Metropolis dynamics of binary sequences without 0000 or 1111

Each site of an infinite chain holds 0 or 1. There may be no string 0000 and no string 1111. A configuration's weight has a factor 1/2 for each 1. Each site flips at the rate min(1, new weight/old weight). Bound the generator's gap Δ in equilibrium.

All bounds are rounded outwards (lower ones down, upper ones up). The percentage width comes from the printed bounds, as does the percentage after “at least”, which is rounded down.

Minus the generator is H = Σhᵢ, where hᵢ flips site i (the dot), and is a projector times the sum g of its two rates:
context | 0 → 1 | 1 → 0 | g
001·001 001·010 001·011 001·100 001·101 010·010 010·011 010·100 010·101 010·110 011·001 011·010 011·011 100·100 100·101 100·110 and 10 more | 1/2 | 1 | 3/2
Elsewhere its value is forced.
The moves connect all fillings of 3 or more sites, so only constants are invariant.

On 2 free sites (in parentheses) between fixed ones, the nonzero blocks of H are
000(10,11)001 (and 19 more with this spectrum): [[1,−1], [−2,2]]/2, eigenvalues 0, 3/2
001(00,01,10,11)010 (and 7 more with this spectrum): [[2,−1,−1,0], [−2,3,0,−1], [−2,0,3,−1], [0,−2,−2,4]]/2, eigenvalues 0, 3/2 (×2), 3
001(00,01,10)100 (and 12 more with this spectrum): [[2,−1,−1], [−2,2,0], [−2,0,2]]/2, eigenvalues 0, 1, 2
001(01,10,11)001 (and 12 more with this spectrum): [[1,0,−1], [0,1,−1], [−2,−2,4]]/2, eigenvalues 0, 1/2, 5/2

On 3 free sites, the slowest blocks of H are
001(001,010,011,101,110)001 (and 3 more with this spectrum): [[2,0,−1,−1,0], [0,2,−1,0,−1], [−2,−2,4,0,0], [−2,0,0,2,0], [0,−2,0,0,2]]/2, characteristic polynomial x(2x² − 4x + 1)(2x² − 8x + 7), eigenvalues 0, (2 − √2)/2, (4 − √2)/2, (2 + √2)/2, (4 + √2)/2
010(001,010,100,101,110)110 (and 3 more with this spectrum): [[1,0,0,−1,0], [0,1,0,0,−1], [0,0,2,−1,−1], [−2,0,−2,4,0], [0,−2,−2,0,4]]/2, characteristic polynomial x(2x² − 5x + 1)(2x² − 7x + 4), eigenvalues 0, (5 − √17)/4, (7 − √17)/4, (5 + √17)/4, (7 + √17)/4
011(001,010,011,101)001 (and 1 more with this spectrum): [[2,0,−1,−1], [0,1,−1,0], [−2,−2,4,0], [−2,0,0,2]]/2, characteristic polynomial x(2x − 3)(x² − 3x + 1), eigenvalues 0, (3 − √5)/2, 3/2, (3 + √5)/2

The transfer matrix on 000, 001, 010, 011, 100, 101, 110, 111 is [[0,1,0,0,0,0,0,0], [0,0,2,1,0,0,0,0], [0,0,0,0,2,1,0,0], [0,0,0,0,0,0,2,1], [2,1,0,0,0,0,0,0], [0,0,2,1,0,0,0,0], [0,0,0,0,2,1,0,0], [0,0,0,0,0,0,2,0]]/2. From x²(8x⁶ − 4x⁴ − 6x³ − 7x² − 3x − 1) = 0 its top eigenvalue is 1.327, with left vector (1, 0.8767, 1.160, 0.5802, 1.327, 0.6637, 0.6017, 0.2185) and right (1, 2.655, 2.321, 2.407, 1.753, 2.655, 2.321, 1.748). Unrounded, these give P(0001) = 0.07527, P(0010) = 0.11537, P(0011) = 0.05982, P(0100) = 0.11537, P(0101) = 0.08735, P(0110) = 0.07636, P(0111) = 0.02876, P(1000) = 0.07527, P(1001) = 0.09992, P(1010) = 0.08735, P(1011) = 0.04529, P(1100) = 0.05982, P(1101) = 0.04529, P(1110) = 0.02876.

Upper bounds. A test function Σₓe^(ikx)uₓ gives Δ ≤ f/S, its Dirichlet form over its variance, per site. Below, [w] is 1 where the string w occurs and 0 elsewhere. For u = [0] at k = π, f sums probability × rate × |change|² over one direction of each move that contributes: 100(1→0)1 0.0341 × 1 × 1; 10(1→0)01 0.0376 × 1 × 1; 10(1→0)1 0.0453 × 1 × 1; 1(1→0)001 0.0341 × 1 × 1; 1(1→0)01 0.0453 × 1 × 1; 1(1→0)1 0.0288 × 1 × 1. S is the Fourier sum of the covariances at all distances, and both come from unrounded values. The best few distinct bounds from each length of string, with k the best multiple of π/2 or π/3 for each u:
u | mean | covariance at distance 0, 1, … | k | S | f | Δ ≤
[0] | 0.558 | 0.247, −0.0612, −0.0337 | π | 0.380 | 0.225 | 0.593
[00] | 0.250 | 0.188, 0.0125, −0.0627 | π/2 | 0.3676 | 0.2341 | 0.637
[01] | 0.308 | 0.213, −0.0948, −0.00741 | π/2 | 0.264 | 0.225 | 0.853
[001] | 0.175 | 0.144, −0.0307, −0.0307 | π/2 | 0.237 | 0.196 | 0.828
[010] | 0.203 | 0.162, −0.0411, 0.0164 | π | 0.3165 | 0.2680 | 0.847
[0001] | 0.0753 | 0.0696, −0.00567, −0.00567, −0.00567 | π | 0.0978 | 0.106 | 1.09
Optimizing u on 4, 5, 6, 7, 9 sites (6, 12, 22, 40, 136 parameters, 0.2 s) gives Δ ≤ 0.515, 0.472, 0.470, 0.468, 0.467 at k = π.

Lower bounds. Let εₘ be the least nonzero level of m consecutive terms with the worst fixed boundary. Terms more than 3 apart commute, so their products are ≥ 0, and ‖h‖ ≤ 3/2. Squaring the block and adding its translates, as Knabe did, then gives Δ ≥ (mεₘ − 3² × 3/2)/(m − 3), which no length below makes positive. More flexibly, a semidefinite program makes Σᵢⱼhᵢhⱼ/(m − |i − j|) − γΣhᵢ/m + Y⊗1 − 1⊗Y ≥ 0 on the block, where Y acts on the excited states of m − 1 terms, within each class of strings that they connect. Over all translates Y cancels and only distant products are missing, so H² ≥ γH and Δ ≥ γ.
m | largest matrix | εₘ ≥ | that boundary | unknowns in Y | γ | seconds
4 | 12 | 0.2192 | 011…111 | 620 | 0.0724 | 0.5
5 | 22 | 0.2668 | 011…110 | 2310 | 0.408 | 5
6 | 41 | 0.3499 | 011…001 | 8226 | 0.449 | 92
7 | 75 | 0.3641 | 100…001 | – | not run | 0.1
8 | 137 | 0.3751 | 000…001 | – | not run | 0.4

What mattered at m = 4. Each version of that inequality is limited by a worst block state (uncertified), whose products at distance 0, 1, … add up to about the best γ, in units of its energy. With Y = 0 it has 42, 8, 8, 42% of its energy on successive terms, whereas Y forces equal shares.
version | % of its energy in the leading contexts | products by distance | γ
Y = 0 | 011·001: 37, 100·110: 37, 101·011: 6, 110·101: 6, the rest: 14 | 1.500, −0.131, −0.224, −2.940 | none
full | 010·010: 8.9, 001·001: 8.5, 100·100: 8.5, 011·001: 7.9, the rest: 66.2 | 1.5000, −0.6143, −0.4937, −0.3196 | 0.0724

So 0.449 ≤ Δ ≤ 0.467, a width of 3.9% of the upper bound. The level ε₈ ≤ 0.3752, with 18, 23, 4, 5, 5, 4, 23, 18% of its energy on successive terms (averaged over its degenerate states), lies at least 16% below Δ: the ends put it inside the bulk gap.